Chiral Rabi model with a Stark term and a Kerr term: bounds on ⟨a†²a²⟩

A doublet (σz = ±1, σ₊ = σ₋† = |↑⟩⟨↓|) couples to untruncated oscillators a and b. In units of a's quantum,
H = a†a + b†b + 0.25σz − 0.5σz a†a + 0.25a†²a² + 0.4(aσ₊ + a†σ₋) + 0.4(b†σ₊ + bσ₋).
Enclose ⟨a†²a²⟩ in the lowest of the states that H connects to |0,0,↓⟩ (no quanta in a, none in b).

Bounds are rounded outwards (lower ones down, upper ones up), and pivots are rounded down. Widths come from the printed numbers.

aσ₊ annihilates |0,0,↓⟩, and b†σ₊ and a†σ₋ alternately generate |0,0,↓⟩, |0,1,↑⟩, |1,1,↓⟩, |1,2,↑⟩, |2,2,↓⟩, …. In this chain d(n) = ⟨n|H|n⟩ and β(n) = ⟨n−1|H|n⟩², counting sites from 0.
|j,j,↓⟩: d(2j) = j + j − 0.25 + 0.5j + 0.25j(j−1) = 0.25j² + 2.25j − 0.25, β(2j) = 0.16j.
|j,j+1,↑⟩: d(2j+1) = j + (j+1) + 0.25 − 0.5j + 0.25j(j−1) = 0.25j² + 1.25j + 1.25, β(2j+1) = 0.16(j+1).
Thus d = −0.25, 1.25, 2.25, 2.75, 5.25, 4.75, 8.75, 7.25, … and β = 0, 0.16, 0.16, 0.32, 0.32, 0.48, 0.48, 0.64, ….

The lowest state is a trial state for H + εa†²a², whose lowest level therefore obeys E(ε) ≤ E(0) + ε⟨a†²a²⟩. So E(0) is needed from above, and E(±ε) from below. The state ψ = (100, −26, 4, −1) has Σψ² = 10693 and Σdψ² = −2500 + 845 + 36 + 2.75 = −1616.25, and the links subtract 2(2600√0.16 + 104√0.16 + 4√0.32) ≥ 2167.7, so ⟨H⟩ ≤ (−1616.25 − 2167.7)/10693 ≤ −0.3538. Its own value of a†²a², (0)/10693 ≈ 0, is no bound.

For ε = 0.05, d(2j) = 0.3j² + 2.2j − 0.25 and d(2j+1) = 0.3j² + 1.2j + 1.25. For any weight q > 0, a link can lower the energy by at most qψ(n)² + (β/q)ψ(n−1)², by a completed square. So H ≥ diag R, with R(n) = d(n) − q(n) − β(n+1)/q(n+1) and q(0) = 0. The weights q(2j) = 1.25j and q(2j+1) = 1.25(j+1) give
R(2j) = 0.3j² + 2.2j − 0.25 − 1.25j − 0.128 = 0.3j² + 0.95j − 0.378,
R(2j+1) = 0.3j² + 1.2j + 1.25 − 1.25(j+1) − 0.128 = 0.3j² − 0.05j − 0.128.
Beyond site 3, R(n) ≥ R(5) = 0.972 ≥ x = −0.3541, so there the pivots of H − x, eliminated inwards by p(n) = d(n) − x − β(n+1)/p(n+1), are at least q(n). From q(4) = 2.5, rounding down:
p(3): 3.1041 − 0.32/2.5 → 2.9761
p(2): 2.6041 − 0.32/2.9761 → 2.4965
p(1): 1.6041 − 0.16/2.4965 → 1.54
p(0): 0.1041 − 0.16/1.54 → 0.0002
All are positive, so E(0.05) ≥ −0.3541.

For ε = −0.05, d(2j) = 0.2j² + 2.3j − 0.25 and d(2j+1) = 0.2j² + 1.3j + 1.25. The same q gives R(2j) = 0.2j² + 1.05j − 0.378 and R(2j+1) = 0.2j² + 0.05j − 0.128. Beyond site 3, R(n) ≥ R(5) = 0.772 ≥ x = −0.3541, and from q(4) = 2.5:
p(3): 3.1041 − 0.32/2.5 → 2.9761
p(2): 2.6041 − 0.32/2.9761 → 2.4965
p(1): 1.6041 − 0.16/2.4965 → 1.54
p(0): 0.1041 − 0.16/1.54 → 0.0002
So E(−0.05) ≥ −0.3541.

Hence ⟨a†²a²⟩ ≥ (−0.3541 + 0.3538)/0.05 = −0.006 (which is trivial) and ⟨a†²a²⟩ ≤ (−0.3538 + 0.3541)/0.05 = 0.006. With more digits in the energies, and ⟨a†²a²⟩ ≈ 1.20e-6 as the scale:
last site kept | ε | lower | upper | width/⟨a†²a²⟩
1 | ±0.1 | −0.09 | 0.09 | 150000
1 | ±0.01 | −0.82 | 0.82 | 1366667
1 | ±0.001 | −8.2 | 8.2 | 1.4e7
3 | ±0.1 | −0.00008 | 0.00008 | 133
3 | ±0.01 | −0.0008 | 0.0008 | 1333
3 | ±0.001 | −0.008 | 0.008 | 13333
6 | ±0.1 | 0.000001153 | 0.000001248 | 0.079
6 | ±0.01 | 0.000001180 | 0.000001220 | 0.033
6 | ±0.001 | 0.00000110 | 0.00000130 | 0.17

The curvature −E″(0) ≈ 9.2e-7 adds about 9.2e-7|ε| to the width at small ε, while errors in the energies are divided by |ε|. From the row with last site 6 and ε = ±0.01, 0.000001180 ≤ ⟨a†²a²⟩ ≤ 0.000001220.